Choosing operators to bound an observable: 6 electrons in 5 orbitals of [CH₃CH₂···H···H]⁻ with H1 1.21 Å from C2 and 1.17 Å from H9

The reacting complex [CH₃CH₂···H···H]⁻, with H1 1.21 Å from C2 and 1.17 Å from H9, in a straight line. Bond lengths in Å: C2–H4 1.09. We keep 6 electrons in 5 localized RHF/6-31G* orbitals, and freeze the other 14. Filled in the mean field: 1 = σ(C2–H4), 2 = σ(H1–C2), 3 = s(H9). Empty: 4 = σ*(C2–H4), 5 = σ*(C2–H1–H9).

Let a_p and b_p remove an up and a down electron from orbital p, and E_pq = a_p†a_q + b_p†b_q. Then H = Σ h_pq E_pq + ½ Σ (pq|rs) (E_pq E_rs − δ_qr E_ps) is defined by these rounded integrals, with h_pq = h_qp and (pq|rs) = (qp|rs) = (rs|pq). Any others are set to zero. That can drop small repulsion integrals, apart from their mean field, which we add to h. With that and the rounding, this H is only a model of the active space. Energies are in millihartree.
h11 = −2317, h22 = −2386, h33 = −1595, h44 = −1484, h55 = −1491, h12 = −152, h13 = 26, h14 = −210, h15 = −66, h23 = −124, h24 = −53, h25 = −35, h34 = 10, h35 = 186, h45 = −26
(11|11) = 681, (11|22) = 412, (11|33) = 201, (11|44) = 629, (11|55) = 358, (22|22) = 657, (22|33) = 312, (22|44) = 438, (22|55) = 583, (33|33) = 539, (33|44) = 206, (33|55) = 410, (44|44) = 632, (44|55) = 379, (55|55) = 625
(12|12) = 20, (14|14) = 153, (15|15) = 13, (23|23) = 15, (24|24) = 25, (25|25) = 135, (35|35) = 72, (45|45) = 16
(11|12) = 16, (11|13) = −5, (11|14) = −9, (11|15) = 12, (11|23) = −18, (11|24) = 29, (11|25) = 84, (11|34) = −8, (11|35) = −54, (11|45) = 5, (22|12) = 28, (22|13) = −9, (22|14) = 97, (22|15) = 21, (22|23) = 7, (22|24) = 6, (22|25) = 15, (22|34) = −3, (22|35) = −96, (22|45) = 4, (33|12) = 8, (33|13) = −5, (33|14) = 21, (33|15) = 8, (33|23) = 24, (33|25) = −72, (33|34) = 9, (33|35) = 68, (33|45) = 9, (44|12) = 11, (44|13) = −4, (44|14) = 4, (44|15) = 9, (44|23) = −21, (44|24) = 19, (44|25) = 95, (44|34) = −7, (44|35) = −58, (44|45) = −2, (55|12) = 19, (55|13) = −8, (55|14) = 80, (55|15) = 16, (55|23) = 30, (55|24) = 2, (55|25) = −65, (55|35) = −69, (55|45) = 4
(12|13) = −4, (12|14) = 10, (12|15) = 14, (12|24) = 18, (12|25) = 3, (12|34) = −3, (12|35) = −4, (12|45) = 13, (13|14) = −4, (13|15) = −4, (13|24) = −3, (13|45) = −3, (14|15) = 3, (14|23) = −8, (14|24) = −7, (14|25) = 37, (14|35) = −17, (14|45) = −2, (15|24) = 13, (15|34) = −3, (15|35) = −3, (15|45) = 12, (23|25) = −41, (23|35) = −10, (24|25) = 2, (24|34) = −5, (24|45) = 17, (25|34) = −2, (25|35) = 5, (25|45) = −5, (34|35) = 4, (34|45) = −4, (35|45) = 2

E₀ is the lowest energy of this finite-basis H for 6 electrons with total spin 0. ⟨H⟩ is linear in the moments γ_pq = ⟨E_pq⟩ and Γ(pq|rs) = ⟨E_pq E_rs⟩ − δ_qr γ_ps, the spin-free one- and two-electron reduced density matrices (RDMs). As H is real, we can take the state to be real, with γ_pq = γ_qp and Γ(pq|rs) = Γ(rs|pq) = Γ(qp|sr). Minimizing ⟨H⟩ over all values of the moments that meet a chosen set of necessary conditions is a semidefinite program, and gives a lower bound (the variational 2-RDM method, or bootstrap).

Our operators are the excitations E_pq, the triplet excitations M_pq = √6 b_p†a_q, the singlet pairs S_pq = b_q a_p + b_p a_q, the triplet pairs T_pq = √6 a_q a_p, the hole pairs S† and T†, and c_p = √2 a_p and c†. The square roots only clear fractions. Averaging a state over all directions of its spin leaves γ and Γ unchanged, so we always do so, for trial states too. Then γ and Γ determine the averages of our operators' products. Normal ordering gives
⟨E_pq†E_rs⟩ = δ_pr γ_qs + Γ(qp|rs)
⟨M_pq†M_rs⟩ = 3δ_pr γ_qs − Γ(qp|rs) − 2Γ(qs|rp)
⟨S_pq†S_rs⟩ = Γ(pr|qs) + Γ(ps|qr)
⟨T_pq†T_rs⟩ = Γ(pr|qs) − Γ(ps|qr)
For holes, add 2δ_pq w_rs + 2δ_rs w_pq − δ_ps w_rq − δ_rq w_ps to each Γ(pq|rs), where w = δ − γ.

The N-representability conditions that we impose are:
- Sum rules, two for the number of electrons and one for the total spin: Σ γ_pp = 6, Σ_r Γ(pq|rr) = 5γ_pq and Σ_r Γ(pr|rq) = −γ_pq.
- Box bounds: 0 ≤ γ_pp ≤ 2, 0 ≤ Γ(pp|qq) ≤ 4, and any other γ is within ±1 and Γ within ±2.
- ⟨A†A⟩ ≥ 0 for each single operator A above.
- The square O†O has ⟨O†O⟩ ≥ 0 for every real combination O of the operators in a chosen basis, so that their moment matrix ⟨A†B⟩ is positive semidefinite. It has a block for each type of operator, and the constant 1 counts as type E. Complete blocks give the P (S, T), Q (S†, T†) and G (E, M) conditions.

This H is small enough to diagonalize, so we do that first. To make a trial state, we take the main kets of the exact lowest state, and optimize and round their amplitudes. This trial state, which we don't normalize, gives an upper bound. In its kets, pq creates the singlet pair a_p†b_q† + a_q†b_p†, and pp creates a_p†b_p†.
ψ = 500|11 22 33⟩ − 44|22 33 44⟩ − 36|11 33 55⟩ − 20|11 22 55⟩ − 9|14 25 33⟩ − 6|11 33 44⟩ − 5|15 24 33⟩ − 4|12 33 44⟩ + 4|33 44 55⟩ − 3|11 25 33⟩ + 3|14 22 35⟩ − 2|11 23 44⟩ − 2|13 22 45⟩ − 2|22 33 55⟩ + 2|22 44 55⟩ − |12 33 55⟩
Its energy is U ≈ −7118.139, and its correlation energy, counted from its first ket, is 29. The orbitals hold 1.98, 1.99, 2.00, 0.02 and 0.01 electrons. By the gap we mean U minus the lower bound, and by a gain or loss a rise or fall of the lower bound. We also solve with complete blocks beforehand, and use that bound and E₀ to judge our progress and decide when to stop.

We want to bound X = Γ(25|25) in the lowest state with this number and spin. It is twice the amplitude for moving a pair between orbitals 2 and 5, and is −0.143 in ψ. That lowest state has ⟨H⟩ ≤ U, so we add that to the conditions, and find the least and the greatest X that they allow. We start from the 77 operators that come nearest to annihilating ψ, add 4 by a greedy search for the energy's bound, and drop 26 that add little to it. That gives this basis:
Block E: E14, E15, E21, E24, E25, E32, E35, E41, E44, E54, E55
Block M: all but M33, M41, M43, M51, M52 and M53
Block S: S25, S34, S44, S55
Block S†: all but S44†
Block T†: all but T12†, T13† and T45†

We first find the interval that complete blocks allow, so that we can stop if ours gets nearly as narrow. At each step we look for single operators or groups of up to three that would rule out the solution at either end, and shortlist them by cheap estimates that use ψ. We try each candidate by solving for both ends again, and keep the one that narrows the interval most per operator. Those that we show or work through are picked afterwards: the winner, the best for each end and for the energy, and a sample that favours the better ones. We give each with the lowest eigenvalue that its block would have at each end's solution, and with what it would gain for the energy's own lower bound. The ends are rounded outwards, and their rises and falls follow from the rounded ends. Choices are made before rounding, and ties or very near ties are broken arbitrarily. Gains, losses and computed bounds follow from the rounded gaps, so a very small gain or loss shows as zero. Moments, matrix entries, weights and other diagnostics are each rounded from unrounded values, so they can disagree in the last digits, or show as zero when small. Numbers are computed in floating point unless they are called proved. Proved bounds are also rounded outwards, and the proof rounds U up. By the minimizer we mean the optimal moments, taken near their analytic centre if they aren't unique.

Step 1. Now −0.446 ≤ X ≤ 0.053, and the gap is 26.63. We try 26 candidates, and show 9.
The solution with the greatest X has Γ(14|14) = −0.31 (−0.17 in ψ; coefficient 153 in ⟨H⟩, counting every term with this moment), Γ(11|11) = 1.949 (1.982 in ψ), γ11 = 1.973, γ44 = 0.03 and Γ(44|44) = 0.00. For O = S11† + 0.2 S44†,
⟨O†O⟩ = [4 − 4γ11 + 2Γ(11|11)] + 0.04[4 − 4γ44 + 2Γ(44|44)] + 0.8Γ(14|14) = 0.006 + 0.155 − 0.248 = −0.087, against 0.050 in ψ.
add | eigenvalue at the least X | at the greatest | rise of the least X | fall of the greatest | gain for the energy
E33 | −0.0022 | −0.0053 | 0.000 | 0.000 | 0.09
E42 | −0.048 | −0.053 | 0.006 | 0.006 | 1.01
E52 | −0.13 | −0.0026 | 0.050 | 0.002 | 3.57
M41 | −0.16 | −0.14 | 0.046 | 0.049 | 8.81
M43 | −0.013 | −0.037 | 0.002 | 0.010 | 0.52
M52 | −0.16 | −0.031 | 0.034 | 0.005 | 1.82
S44† | −0.18 | −0.10 | 0.060 | 0.068 | 11.49
T12, T25, T45 | −0.037 | 0.0079 | 0.001 | 0.000 | 0.00
T13, T45 | 0.037 | −0.0014 | 0.000 | 0.000 | 0.00
We keep S44†, which puts a singlet pair into σ*(C2–H4).

Step 2. Now −0.386 ≤ X ≤ −0.015, and the gap is 15.14. We try 26 candidates, and show 7.
The solution with the greatest X has Γ(14|35) = 0.16 (0.03 in ψ; coefficient −34 in ⟨H⟩) and γ35 = −0.022 (0.000 in ψ; coefficient 372 in ⟨H⟩). For A = E35, B = E25, C = E23 and D = E41,
⟨A†A⟩ = γ55 + Γ(35|53) = 0.01474
⟨A†B⟩ = Γ(25|53) = −0.00593, ⟨B†B⟩ = γ55 + Γ(25|52) = 0.0072
⟨A†C⟩ = Γ(23|53) = 0.00227, ⟨B†C⟩ = γ35 + Γ(23|52) = −0.0002, ⟨C†C⟩ = γ33 + Γ(23|32) = 0.0052
⟨A†D⟩ = Γ(14|35) = 0.1605, ⟨B†D⟩ = Γ(14|25) = −0.0958, ⟨C†D⟩ = Γ(14|23) = 0.0000, ⟨D†D⟩ = γ11 + Γ(14|41) = 1.981
So O = A − 0.6B − 0.4C − 0.11D has ⟨O†O⟩ = −0.00062, against 0.021 in ψ.
add | at the least | at the greatest | rise | fall | energy
E23 | −0.0073 | −0.0021 | 0.001 | 0.002 | 0.09
E52 | −0.12 | −0.0042 | 0.074 | 0.006 | 4.68
E53 | −0.030 | −0.069 | 0.009 | 0.021 | 1.85
M41 | −0.043 | −0.026 | 0.012 | 0.007 | 1.07
M52 | −0.12 | −0.020 | 0.029 | 0.002 | 1.64
T13, T23, T45 | 0.0003 | −0.070 | 0.000 | 0.005 | 0.16
T13, T45 | 0.039 | −0.0057 | 0.000 | 0.001 | 0.00
We keep E52, which moves an electron from σ(H1–C2) to σ*(C2–H1–H9).

Step 3. Now −0.312 ≤ X ≤ −0.021, and the gap is 10.46. We try 23 candidates, and show 7.
The solution with the greatest X has Γ(24|35) = −0.38 (0.00 in ψ; coefficient 0 in ⟨H⟩), γ33 = 1.99, γ44 = 0.02, Γ(24|42) = −0.02 and Γ(35|53) = 0.00. For O = E24 + 0.2 E53,
⟨O†O⟩ = [γ44 + Γ(24|42)] + 0.04[γ33 + Γ(35|53)] + 0.4Γ(24|35) = 0.000 + 0.080 − 0.152 = −0.072, against 0.080 in ψ.
add | at the least | at the greatest | rise | fall | energy
E34 | −0.083 | −0.065 | 0.007 | 0.007 | 1.07
E42 | −0.065 | −0.071 | 0.007 | 0.008 | 1.05
E43 | −0.057 | −0.069 | 0.007 | 0.011 | 1.06
E53 | −0.073 | −0.092 | 0.018 | 0.030 | 2.81
M43 | −0.0045 | −0.031 | 0.001 | 0.007 | 0.28
T23, T45 | −0.045 | −0.085 | 0.001 | 0.004 | 0.34
T45† | −0.076 | −0.094 | 0.005 | 0.007 | 0.85
We keep E53, which moves an electron from s(H9) to σ*(C2–H1–H9).

Step 4. Now −0.294 ≤ X ≤ −0.051, and the gap is 7.65. We try 23 candidates, and show 7.
The solution with the greatest X has Γ(15|22) = −0.09 (0.00 in ψ; coefficient 42 in ⟨H⟩) and γ55 = 0.0124 (0.0149 in ψ). For A = E15 and B = E22,
⟨A†A⟩ = γ55 + Γ(15|51) = 0.0003
⟨A†B⟩ = Γ(15|22) = −0.090, ⟨B†B⟩ = γ22 + Γ(22|22) = 3.99
So O = A + 0.02B has ⟨O†O⟩ = −0.0017, against 0.0018 in ψ.
add | at the least | at the greatest | rise | fall | energy
E11, E22 | −0.025 | −0.0090 | 0.034 | 0.015 | 2.70
E11, E33 | −0.014 | −0.010 | 0.019 | 0.018 | 2.01
E22 | −0.00051 | −0.0033 | 0.001 | 0.002 | 0.03
E23 | −0.0046 | −0.00027 | 0.002 | 0.000 | 0.06
M52 | −0.026 | −0.0024 | 0.007 | 0.001 | 0.43
S11 | −0.027 | −0.017 | 0.007 | 0.006 | 1.10
S22 | −0.046 | −0.0023 | 0.016 | 0.001 | 1.22
We keep E11 and E22.

Step 5. Now −0.260 ≤ X ≤ −0.066, and the gap is 4.95. We try 22 candidates, and show 6.
The solution with the least X has Γ(25|25) = −0.26 (−0.14 in ψ; coefficient 135 in ⟨H⟩). For A = M25, B = M52 and C = M41,
⟨A†A⟩ = 3γ55 − 2Γ(22|55) − Γ(25|52) = 0.090
⟨A†B⟩ = −3Γ(25|25) = 0.78, ⟨B†B⟩ = 3γ22 − 2Γ(22|55) − Γ(25|52) = 5.87
⟨A†C⟩ = −Γ(14|25) − 2Γ(15|24) = 0.29, ⟨B†C⟩ = −2Γ(12|54) − Γ(14|52) = 0.02, ⟨C†C⟩ = 3γ11 − 2Γ(11|44) − Γ(14|41) = 5.92
So O = A − 0.13B − 0.05C has ⟨O†O⟩ = −0.028, against 0.030 in ψ.
add | at the least | at the greatest | rise | fall | energy
1 | −0.00094 | −0.00089 | 0.003 | 0.005 | 0.37
E31 | −0.0027 | −0.0015 | 0.001 | 0.001 | 0.05
M41, M52 | −0.068 | −0.0075 | 0.019 | 0.002 | 1.14
S11 | −0.018 | −0.0091 | 0.005 | 0.002 | 0.34
S11, S22 | −0.034 | −0.014 | 0.009 | 0.003 | 0.56
S11, S22, S33 | −0.038 | −0.018 | 0.012 | 0.005 | 0.91
We keep M41 and M52.

Step 6. Now −0.241 ≤ X ≤ −0.068, and the gap is 3.81. We try 19 candidates, and show 5.
The solution with the least X has Γ(12|54) = −0.021 (−0.009 in ψ; coefficient 26 in ⟨H⟩) and Γ(12|12) = 0.011 (0.003 in ψ; coefficient 20 in ⟨H⟩). For A = E21, B = E54 and C = E12,
⟨A†A⟩ = γ11 + Γ(12|21) = 0.0273
⟨A†B⟩ = Γ(12|54) = −0.0212, ⟨B†B⟩ = γ44 + Γ(45|54) = 0.0196
⟨A†C⟩ = Γ(12|12) = 0.0115, ⟨B†C⟩ = Γ(12|45) = −0.0005, ⟨C†C⟩ = γ22 + Γ(12|21) = 0.014
So O = A + B − 0.7C has ⟨O†O⟩ = −0.0040, against 0.019 in ψ.
add | at the least | at the greatest | rise | fall | energy
E12 | −0.0044 | −0.0015 | 0.005 | 0.002 | 0.44
E33 | −0.0015 | −0.0027 | 0.003 | 0.005 | 0.29
E45 | −0.0015 | −0.0011 | 0.001 | 0.001 | 0.07
E51 | −0.00083 | −0.00049 | 0.001 | 0.001 | 0.07
S11 | −0.015 | −0.0077 | 0.003 | 0.001 | 0.27
We keep E12, which moves an electron from σ(H1–C2) to σ(C2–H4).

Step 7. Now −0.236 ≤ X ≤ −0.070, and the gap is 3.37. We try 19 candidates, and show 7.
The solution with the least X has γ22 = 1.969 (1.988 in ψ). For A = E32, B = E14, C = E23 and D = E41,
⟨A†A⟩ = γ22 + Γ(23|32) = 0.0046
⟨A†B⟩ = Γ(14|23) = −0.00057, ⟨B†B⟩ = γ44 + Γ(14|41) = 0.0198
⟨A†C⟩ = Γ(23|23) = 0.0109, ⟨B†C⟩ = Γ(14|32) = 0.0057, ⟨C†C⟩ = γ33 + Γ(23|32) = 0.0297
⟨A†D⟩ = Γ(14|32) = 0.0057, ⟨B†D⟩ = Γ(14|14) = −0.183, ⟨C†D⟩ = Γ(14|23) = −0.001, ⟨D†D⟩ = γ11 + Γ(14|41) = 1.98
So O = A + 0.8B − 0.5C + 0.07D has ⟨O†O⟩ = −0.0016, against 0.0019 in ψ.
add | at the least | at the greatest | rise | fall | energy
1 | −0.00060 | −0.00088 | 0.003 | 0.005 | 0.26
E23 | −0.0023 | −0.00060 | 0.002 | 0.001 | 0.07
E33 | −0.0013 | −0.0029 | 0.003 | 0.005 | 0.26
E42 | −0.0021 | −0.0022 | 0.003 | 0.003 | 0.20
E45 | −0.0041 | −0.00054 | 0.004 | 0.001 | 0.14
S11, S22 | −0.041 | −0.013 | 0.007 | 0.003 | 0.40
S22, S33 | −0.024 | −0.0090 | 0.005 | 0.005 | 0.45
We keep the constant.

Step 8. Now −0.233 ≤ X ≤ −0.075, and the gap is 3.11. We try 19 candidates, and show 6.
The solution with the least X has Γ(25|25) = −0.23 (−0.14 in ψ; coefficient 135 in ⟨H⟩) and Γ(25|34) = 0.08 (0.00 in ψ; coefficient −4 in ⟨H⟩). For A = E34, B = E25 and C = E52,
⟨A†A⟩ = γ44 + Γ(34|43) = 0.002
⟨A†B⟩ = Γ(25|43) = 0.002, ⟨B†B⟩ = γ55 + Γ(25|52) = 0.030
⟨A†C⟩ = Γ(25|34) = 0.080, ⟨B†C⟩ = Γ(25|25) = −0.23, ⟨C†C⟩ = γ22 + Γ(25|52) = 1.97
So O = A − 0.9B − 0.1C has ⟨O†O⟩ = −0.015, against 0.0037 in ψ.
add | at the least | at the greatest | rise | fall | energy
E13 | −0.00043 | −0.00019 | 0.000 | 0.001 | 0.04
E42 | −0.0030 | −0.0020 | 0.002 | 0.003 | 0.19
E34 | −0.013 | −0.0037 | 0.003 | 0.002 | 0.24
E45 | −0.0047 | −0.00051 | 0.004 | 0.001 | 0.16
M43 | −0.00088 | −0.00086 | 0.000 | 0.001 | 0.02
S35 | −0.00091 | 0.0036 | 0.000 | 0.000 | 0.00
We keep E42, which moves an electron from σ(H1–C2) to σ*(C2–H4).

Step 9. Now −0.231 ≤ X ≤ −0.078, and the gap is 2.917. We try 19 candidates, and show 10.
The solution with the least X has Γ(45|45) = −0.011 (0.002 in ψ; coefficient 16 in ⟨H⟩), Γ(11|11) = 1.98, Γ(14|14) = −0.182, Γ(15|15) = −0.04, Γ(44|44) = 0.0172 and Γ(55|55) = 0.028. For O = S44 + 0.4 S55 + 0.1 S11,
⟨O†O⟩ = 2Γ(44|44) + 0.32Γ(55|55) + 0.02Γ(11|11) + 1.6Γ(45|45) + 0.4Γ(14|14) + 0.16Γ(15|15) = 0.0344 + 0.0090 + 0.0396 − 0.0176 − 0.0728 − 0.0064 = −0.0138, against 0.0088 in ψ.
add | at the least | at the greatest | rise | fall | energy
E23 | −0.0025 | −0.00073 | 0.002 | 0.000 | 0.053
E45 | −0.0046 | −0.00047 | 0.004 | 0.000 | 0.158
M53 | −0.0059 | −0.0053 | 0.002 | 0.002 | 0.134
S11 | −0.016 | −0.0084 | 0.004 | 0.001 | 0.178
S11, S22 | −0.043 | −0.015 | 0.007 | 0.002 | 0.346
S11, S22, S33 | −0.046 | −0.019 | 0.008 | 0.004 | 0.538
S14 | −0.00078 | 0.0030 | 0.000 | 0.000 | 0.000
S22 | −0.022 | 0.0002 | 0.003 | 0.000 | 0.078
T12† | −0.00011 | −0.00011 | 0.000 | 0.000 | 0.001
T12†, T13† | −0.0057 | −0.0016 | 0.001 | 0.000 | 0.040
We keep S11, which takes a singlet pair from σ(C2–H4).

Step 10. Now −0.2269 ≤ X ≤ −0.0796, and the gap is 2.739. We try 18 candidates, and show 7.
The solution with the least X has Γ(25|25) = −0.227 (−0.14 in ψ; coefficient 135 in ⟨H⟩), Γ(22|22) = 1.97, Γ(24|24) = −0.054, Γ(44|44) = 0.017, Γ(45|45) = −0.0014 and Γ(55|55) = 0.0272. For O = S55 + 0.4 S44 + 0.13 S22,
⟨O†O⟩ = 2Γ(55|55) + 0.32Γ(44|44) + 0.0338Γ(22|22) + 1.6Γ(45|45) + 0.52Γ(25|25) + 0.208Γ(24|24) = 0.0544 + 0.0054 + 0.0666 − 0.0022 − 0.1180 − 0.0112 = −0.0050, against 0.024 in ψ.
add | at the least | at the greatest | rise | fall | energy
E31 | −0.0036 | −0.0012 | 0.0026 | 0.0011 | 0.159
E51 | −0.0013 | −0.00042 | 0.0013 | 0.0008 | 0.096
M53 | −0.0058 | −0.0059 | 0.0017 | 0.0017 | 0.146
S12 | −0.00036 | −0.00047 | 0.0002 | 0.0001 | 0.011
S22 | −0.021 | −0.0054 | 0.0029 | 0.0013 | 0.168
S22, S33 | −0.024 | −0.0090 | 0.0047 | 0.0030 | 0.360
T45† | −0.0021 | −0.00081 | 0.0009 | 0.0004 | 0.059
We keep S22, which takes a singlet pair from σ(H1–C2).

Step 11. Now −0.2240 ≤ X ≤ −0.0809, and the gap is 2.571. We try 17 candidates, and show 7.
The solution with the least X has Γ(12|54) = −0.018 (−0.009 in ψ; coefficient 26 in ⟨H⟩) and γ22 = 1.973 (1.988 in ψ). For A = E12, B = E54, C = E21 and D = E45,
⟨A†A⟩ = γ22 + Γ(12|21) = 0.015
⟨A†B⟩ = Γ(12|45) = −0.0005, ⟨B†B⟩ = γ44 + Γ(45|54) = 0.017
⟨A†C⟩ = Γ(12|12) = 0.0081, ⟨B†C⟩ = Γ(12|54) = −0.0183, ⟨C†C⟩ = γ11 + Γ(12|21) = 0.024
⟨A†D⟩ = Γ(12|54) = −0.0183, ⟨B†D⟩ = Γ(45|45) = 0.0084, ⟨C†D⟩ = Γ(12|45) = −0.001, ⟨D†D⟩ = γ55 + Γ(45|54) = 0.027
So O = A − 0.9B − 0.8C + 0.8D has ⟨O†O⟩ = −0.017, against 0.018 in ψ.
add | at the least | at the greatest | rise | fall | energy
E13 | −0.00033 | −0.00022 | 0.0004 | 0.0003 | 0.024
E13, E31, E45 | −0.0090 | −0.0030 | 0.0098 | 0.0047 | 0.563
E23 | −0.0025 | −0.00074 | 0.0020 | 0.0002 | 0.073
E31 | −0.0038 | −0.0013 | 0.0027 | 0.0013 | 0.159
E45 | −0.0063 | −0.0014 | 0.0061 | 0.0021 | 0.328
M53 | −0.0060 | −0.0055 | 0.0018 | 0.0016 | 0.147
T13† | −0.0021 | −0.0015 | 0.0001 | 0.0001 | 0.008
We keep E45, which moves an electron from σ*(C2–H1–H9) to σ*(C2–H4).

Step 12. Now −0.2179 ≤ X ≤ −0.0830, and the gap is 2.243. We try 18 candidates, and show 7.
The solution with the least X has Γ(13|54) = 0.008 (0.004 in ψ; coefficient −6 in ⟨H⟩) and Γ(12|54) = −0.016 (−0.009 in ψ; coefficient 26 in ⟨H⟩). For A = E31, B = E54 and C = E21,
⟨A†A⟩ = γ11 + Γ(13|31) = 0.0053
⟨A†B⟩ = Γ(13|54) = 0.0076, ⟨B†B⟩ = γ44 + Γ(45|54) = 0.0181
⟨A†C⟩ = Γ(12|31) = −0.0004, ⟨B†C⟩ = Γ(12|54) = −0.0156, ⟨C†C⟩ = γ11 + Γ(12|21) = 0.0240
So O = A − 0.8B − 0.5C has ⟨O†O⟩ = −0.0014, against 0.0062 in ψ.
add | at the least | at the greatest | rise | fall | energy
E31 | −0.0033 | −0.0014 | 0.0032 | 0.0017 | 0.190
E51 | −0.00065 | −0.00033 | 0.0010 | 0.0010 | 0.063
S14 | −0.0016 | −0.000044 | 0.0003 | 0.0000 | 0.010
S33 | −0.0045 | −0.0050 | 0.0019 | 0.0029 | 0.185
S35 | −0.0022 | −0.00095 | 0.0004 | 0.0001 | 0.023
S45 | −0.00029 | −0.00061 | 0.0001 | 0.0003 | 0.013
T12†, T13† | −0.0059 | −0.0022 | 0.0012 | 0.0003 | 0.045
We keep E31, which moves an electron from σ(C2–H4) to s(H9).

Step 13. Now −0.2147 ≤ X ≤ −0.0847, and the gap is 2.053. We try 16 candidates, and show 8.
The solution with the least X has γ22 = 1.975 (1.988 in ψ) and Γ(14|32) = 0.008 (0.000 in ψ; coefficient −16 in ⟨H⟩). For A = E14, B = E32, C = E23 and D = E41,
⟨A†A⟩ = γ44 + Γ(14|41) = 0.0188
⟨A†B⟩ = Γ(14|23) = −0.0005, ⟨B†B⟩ = γ22 + Γ(23|32) = 0.0040
⟨A†C⟩ = Γ(14|32) = 0.0082, ⟨B†C⟩ = Γ(23|23) = 0.0095, ⟨C†C⟩ = γ33 + Γ(23|32) = 0.024
⟨A†D⟩ = Γ(14|14) = −0.179, ⟨B†D⟩ = Γ(14|32) = 0.008, ⟨C†D⟩ = Γ(14|23) = 0.000, ⟨D†D⟩ = γ11 + Γ(14|41) = 1.98
So O = A + 0.9B − 0.6C + 0.1D has ⟨O†O⟩ = −0.0049, against 0.0030 in ψ.
add | at the least | at the greatest | rise | fall | energy
E13 | −0.00038 | −0.00039 | 0.0005 | 0.0009 | 0.045
E23 | −0.0039 | −0.0012 | 0.0018 | 0.0004 | 0.067
E34 | −0.0074 | −0.0025 | 0.0029 | 0.0014 | 0.145
E43 | −0.0013 | −0.0012 | 0.0016 | 0.0016 | 0.106
M43 | −0.0010 | −0.00024 | 0.0002 | 0.0001 | 0.010
S14 | −0.00079 | −0.000035 | 0.0002 | 0.0000 | 0.007
S33 | −0.0055 | −0.0054 | 0.0025 | 0.0034 | 0.196
T45† | −0.0011 | −0.0012 | 0.0006 | 0.0006 | 0.036
We keep S33, which takes a singlet pair from s(H9).

Step 14. Now −0.2122 ≤ X ≤ −0.0881, and the gap is 1.857. We try 22 candidates, and show 6.
The solution with the greatest X has Γ(25|34) = 0.05 (0.00 in ψ; coefficient −4 in ⟨H⟩) and γ55 = 0.009 (0.015 in ψ). For A = E34, B = E25 and C = E52,
⟨A†A⟩ = γ44 + Γ(34|43) = 0.0015
⟨A†B⟩ = Γ(25|43) = 0.0000, ⟨B†B⟩ = γ55 + Γ(25|52) = 0.0058
⟨A†C⟩ = Γ(25|34) = 0.045, ⟨B†C⟩ = Γ(25|25) = −0.088, ⟨C†C⟩ = γ22 + Γ(25|52) = 1.99
So O = A − 0.7B − 0.05C has ⟨O†O⟩ = −0.0013, against 0.00081 in ψ.
add | at the least | at the greatest | rise | fall | energy
E23 | −0.0036 | −0.0014 | 0.0013 | 0.0004 | 0.048
E34 | −0.0061 | −0.0028 | 0.0028 | 0.0019 | 0.152
E43 | −0.0011 | −0.0012 | 0.0017 | 0.0020 | 0.116
E51 | −0.00038 | −0.00021 | 0.0009 | 0.0008 | 0.047
M53 | −0.0049 | −0.0054 | 0.0016 | 0.0022 | 0.116
S35 | −0.00052 | −0.00082 | 0.0000 | 0.0001 | 0.004
We keep E34, which moves an electron from σ*(C2–H4) to s(H9).

Step 15. Now −0.2094 ≤ X ≤ −0.0900, and the gap is 1.705. We try 19 candidates, and show 7.
The solution with the least X has Γ(25|25) = −0.21 (−0.14 in ψ; coefficient 135 in ⟨H⟩). For A = S55, B = S22, C = S33 and D = S23,
⟨A†A⟩ = 2Γ(55|55) = 0.05200
⟨A†B⟩ = 2Γ(25|25) = −0.41873, ⟨B†B⟩ = 2Γ(22|22) = 3.951
⟨A†C⟩ = 2Γ(35|35) = −0.1756, ⟨B†C⟩ = 2Γ(23|23) = 0.018, ⟨C†C⟩ = 2Γ(33|33) = 3.989
⟨A†D⟩ = 2Γ(25|35) = 0.0241, ⟨B†D⟩ = 2Γ(22|23) = 0.002, ⟨C†D⟩ = 2Γ(23|33) = 0.00, ⟨D†D⟩ = Γ(22|33) + Γ(23|32) = 1.97
So O = A + 0.106B + 0.044C − 0.01D has ⟨O†O⟩ = −0.00023, against 0.0052 in ψ.
add | at the least | at the greatest | rise | fall | energy
E23 | −0.0022 | −0.00087 | 0.0010 | 0.0002 | 0.028
E51 | −0.00042 | −0.00028 | 0.0011 | 0.0010 | 0.057
M51 | −0.00076 | −0.0013 | 0.0003 | 0.0002 | 0.011
M53 | −0.0047 | −0.0052 | 0.0018 | 0.0022 | 0.113
S14, S23, S45 | −0.0024 | −0.0014 | 0.0016 | 0.0009 | 0.084
S23 | −0.00088 | −0.00039 | 0.0006 | 0.0002 | 0.028
T45† | −0.0010 | −0.0014 | 0.0008 | 0.0008 | 0.041
We keep M53, which moves an electron from s(H9) to σ*(C2–H1–H9) and flips its spin.

Step 16. Now −0.2076 ≤ X ≤ −0.0922, and the gap is 1.592. We try 20 candidates, and show 11.
The solution with the greatest X has γ44 = 0.0185 (0.0173 in ψ) and Γ(33|55) = 0.010 (0.023 in ψ). For A = T14†, B = T35† and C = T45†,
⟨A†A⟩ = 6 − 3γ11 − 3γ44 + Γ(11|44) − Γ(14|41) = 0.0002
⟨A†B⟩ = Γ(13|45) − Γ(15|43) = 0.0002, ⟨B†B⟩ = 6 − 3γ33 − 3γ55 + Γ(33|55) − Γ(35|53) = 0.0003
⟨A†C⟩ = 3γ15 + Γ(14|45) − Γ(15|44) = −0.070, ⟨B†C⟩ = −3γ34 + Γ(34|55) − Γ(35|54) = 0.036, ⟨C†C⟩ = 6 − 3γ44 − 3γ55 + Γ(44|55) − Γ(45|54) = 5.92
So O = A − 0.5B + 0.02C has ⟨O†O⟩ = −0.0011, against 0.0029 in ψ.
add | at the least | at the greatest | rise | fall | energy
E13 | −0.00018 | −0.00034 | 0.0005 | 0.0009 | 0.039
E23 | −0.0029 | −0.0014 | 0.0013 | 0.0004 | 0.043
E43 | −0.00037 | −0.00034 | 0.0006 | 0.0008 | 0.042
E51 | −0.00034 | −0.00022 | 0.0011 | 0.0009 | 0.052
S12, S35 | −0.00052 | −0.0015 | 0.0004 | 0.0006 | 0.031
S13 | −0.000066 | −0.00021 | 0.0000 | 0.0001 | 0.003
S14 | −0.0012 | −0.00016 | 0.0002 | 0.0000 | 0.009
S14, S23, S45 | −0.0023 | −0.0012 | 0.0015 | 0.0008 | 0.072
S23 | −0.00074 | −0.00039 | 0.0005 | 0.0001 | 0.022
S45 | −0.0013 | −0.00079 | 0.0005 | 0.0004 | 0.030
T45† | −0.0012 | −0.0013 | 0.0010 | 0.0008 | 0.050
We keep E51, which moves an electron from σ(C2–H4) to σ*(C2–H1–H9).

Step 17. Now −0.2065 ≤ X ≤ −0.0931, and the gap is 1.540. We try 20 candidates, and show 9.
The solution with the greatest X has Γ(33|55) = 0.010 (0.023 in ψ) and γ44 = 0.0185 (0.0173 in ψ). For A = T14†, B = T35† and C = T45†,
⟨A†A⟩ = 6 − 3γ11 − 3γ44 + Γ(11|44) − Γ(14|41) = 0.00013
⟨A†B⟩ = Γ(13|45) − Γ(15|43) = 0.00016, ⟨B†B⟩ = 6 − 3γ33 − 3γ55 + Γ(33|55) − Γ(35|53) = 0.00031
⟨A†C⟩ = 3γ15 + Γ(14|45) − Γ(15|44) = −0.025, ⟨B†C⟩ = −3γ34 + Γ(34|55) − Γ(35|54) = 0.026, ⟨C†C⟩ = 6 − 3γ44 − 3γ55 + Γ(44|55) − Γ(45|54) = 5.92
So O = A − 0.7B + 0.01C has ⟨O†O⟩ = −0.00021, against 0.0010 in ψ.
add | at the least | at the greatest | rise | fall | energy
E13 | −0.00017 | −0.00030 | 0.0004 | 0.0008 | 0.033
E23 | −0.0027 | −0.0015 | 0.0013 | 0.0003 | 0.037
E43 | −0.00034 | −0.00030 | 0.0006 | 0.0008 | 0.041
M43 | −0.00010 | −0.00031 | 0.0000 | 0.0001 | 0.001
S12 | −0.00043 | −0.00063 | 0.0003 | 0.0003 | 0.018
S14, S23, S45 | −0.0027 | −0.0015 | 0.0016 | 0.0009 | 0.073
T12† | −0.000076 | −0.00024 | 0.0000 | 0.0001 | 0.006
T12†, T45† | −0.00038 | −0.00057 | 0.0004 | 0.0006 | 0.028
T45† | −0.00031 | −0.00027 | 0.0003 | 0.0002 | 0.017
We keep E23, which moves an electron from s(H9) to σ(H1–C2).

We have added 19 operators. We stop here, because little is left to gain in this way. A greedy search for the energy's bound, in which we allow larger groups, would have added the constant, E11, E12, E22, E31, E34, E42, E43, E45, E51, E52, E53, M41, M52, M53, S11, S22, S33 and S44† instead.
basis | least X | greatest X | energy's gap
chosen for X | −0.206 | −0.093 | 1.503
chosen for the energy | −0.206 | −0.093 | 1.499
complete | −0.202 | −0.097 | 1.304

For a proof, we bound H + fX from below with our basis, where 1/|f| is about the multiplier of the energy condition at each end. The certificates, rounded to rational numbers and verified in exact arithmetic, prove that in every state with this number and spin:
⟨H⟩ + 54X ≥ −7129.22, so ⟨H⟩ ≤ −7118.13 gives X ≥ −0.206.
⟨H⟩ − 53X ≥ −7113.19, so ⟨H⟩ ≤ −7118.13 gives X ≤ −0.093.
So we have proved −0.206 ≤ X ≤ −0.093 in the lowest state of this H with this number and spin. The exact state from our earlier diagonalization has X ≈ −0.144.